Building a superpotential for an algebraic well, one function at a time

In the continuum in three dimensions, H = −∇² + V(r) (ħ = 1, mass ½), with V(r) = −100/(1 + r²)^(3/2). Bound the lowest level E with ℓ = 0 and with ℓ = 1 by factorizing H. Errors are relative to the binding energy.

Bounds are rounded outwards (lower ones down, upper ones up). Errors come from the printed numbers, unless stated otherwise; those marked "under" are worst cases, rounded up.

For ℓ = 0 and any φ(r), let A = d/dr − 1/r + φ. On reduced radial functions H = A†A + L, where L = V + φ′ + 2φ/r − φ², so E ≥ inf L (Barta), as A†A ≥ 0. If the solution of Au = 0 has a finite norm and energy, it gives the upper bound ⟨L⟩. Maximizing inf L is a convex problem. Of 27 candidate terms, each step adds the one that does best and can be rounded and proved in interval arithmetic, with near ties going to the shorter formula. A few of the others, picked by rank, are compared with it, using unrounded and uncertified optima. The tables give each step's bounds, L at a few radii, and the time to round and prove the lower bound. Errors are measured from the middle of the node count's interval.

1. Alone, r/(1 + r²) leaves an error of 1.4%. Using r e^(−r²) instead would make it 1.4 times as large, and using r/√(0.25 + r²) instead would make it 2.2 times as large. With φ = 11r/(1 + r²), L = 33/(1 + r²) − 100/(1 + r²)^(3/2) − 143r²/(1 + r²)² ≥ −68.62, tightest at r ≈ 0.38. Here u = r (1 + r²)^(−11/2).
2. Adding r/√(1 + r²) removes 99.8% of the error. That gain would be 76% as large with r e^(−4r²), under 1% with 1/√r and under 1% with a constant. With φ = 2.907r/(1 + r²) + 7.859r/√(1 + r²), L = 23.577/√(1 + r²) + 8.721/(1 + r²) − 61.763881r²/(1 + r²) − 100/(1 + r²)^(3/2) − 53.551226r²/(1 + r²)^(3/2) − 14.264649r²/(1 + r²)² ≥ −67.7061, tightest at r ≈ 0.34. Here u = r (1 + r²)^(−1.4535) exp(−7.859√(1 + r²)).

A validated node count gives −67.7046440 < E < −67.7046439.
step | lower | error | upper | error | L(0.06) | L(0.2) | L(0.35) | L(0.54) | L(0.9) | time
1 | −68.62 | 1.4% | −67.60 | 0.15% | −67.09 | −67.84 | −68.59 | −67.57 | −58.19 | 9 ms
2 | −67.7061 | 0.0022% | −67.70464395 | under 8×10⁻⁸% | −67.7023 | −67.7046 | −67.7060 | −67.7033 | −67.7031 | 30 ms

At step 2 the dual optimum (uncertified), the lowest-energy distribution that these terms can't rule out, puts probabilities 0.955 and 0.045 at r ≈ 0.350 and 1.07. Its ⟨r⟩ ≈ 0.382 and ⟨V⟩ ≈ −81.7 compare with the true 0.367 and −81.7.

For ℓ = 1, L = V + φ′ + 4φ/r − φ².

1. Alone, r/(1 + r²) leaves an error of 2.8%. Using r e^(−r) instead would make it 1.6 times as large, and using r e^(−r²) instead would make it 1.8 times as large. With φ = 11r/(1 + r²), L = 55/(1 + r²) − 100/(1 + r²)^(3/2) − 143r²/(1 + r²)² ≥ −50.6, tightest at r ≈ 0.55. Here u = r² (1 + r²)^(−11/2).
2. Adding r/(4 + r²) removes 99% of the error. That gain would be about as large with r/√(1 + r²). With φ = 5.55r/(1 + r²) + 18.427r/(4 + r²), L = 27.75/(1 + r²) + 92.135/(4 + r²) − 100/(1 + r²)^(3/2) − 41.9025r²/(1 + r²)² − 204.5397r²/((1 + r²)(4 + r²)) − 376.408329r²/(4 + r²)² ≥ −49.218, tightest at r ≈ 0.21 and 0.64. Here u = r² (1 + r²)^(−2.775) (4 + r²)^(−9.2135).
3. Adding r/√(1 + r²) removes 85% of the error. That gain would be 91% as large with r e^(−0.25r²). With φ = 3.8r/(1 + r²) + 4.28r/(4 + r²) + 5.2913r/√(1 + r²), L = 26.4565/√(1 + r²) + 19/(1 + r²) − 27.99785569r²/(1 + r²) + 21.4/(4 + r²) − 100/(1 + r²)^(3/2) − 45.50518r²/(1 + r²)^(3/2) − 45.293528r²/((4 + r²)√(1 + r²)) − 22.04r²/(1 + r²)² − 32.528r²/((1 + r²)(4 + r²)) − 26.8784r²/(4 + r²)² ≥ −49.208, tightest at r ≈ 0.42 and 0.83.

A validated node count gives −49.2062524 < E < −49.2062523.
step | lower | error | upper | error | L(0.2) | L(0.34) | L(0.51) | L(0.71) | L(1) | time
1 | −50.6 | 2.8% | −49.08 | 0.26% | −46.7 | −48.8 | −50.5 | −49.5 | −43.6 | 8 ms
2 | −49.218 | 0.024% | −49.20612 | 0.00027% | −49.218 | −49.216 | −49.215 | −49.215 | −49.039 | 30 ms
3 | −49.208 | 0.0036% | −49.2062509 | 2.9×10⁻⁶% | −49.2010 | −49.2071 | −49.2073 | −49.2069 | −49.1986 | 50 ms

At step 3 the dual optimum (uncertified), the lowest-energy distribution that these terms can't rule out, puts probabilities 0.75 and 0.25 at r ≈ 0.427 and 0.832. Its ⟨r⟩ ≈ 0.528 and ⟨V⟩ ≈ −69.7 compare with the true 0.525 and −69.6.

These factorizations alone put the excitation energy between 18.4966 and 18.4999.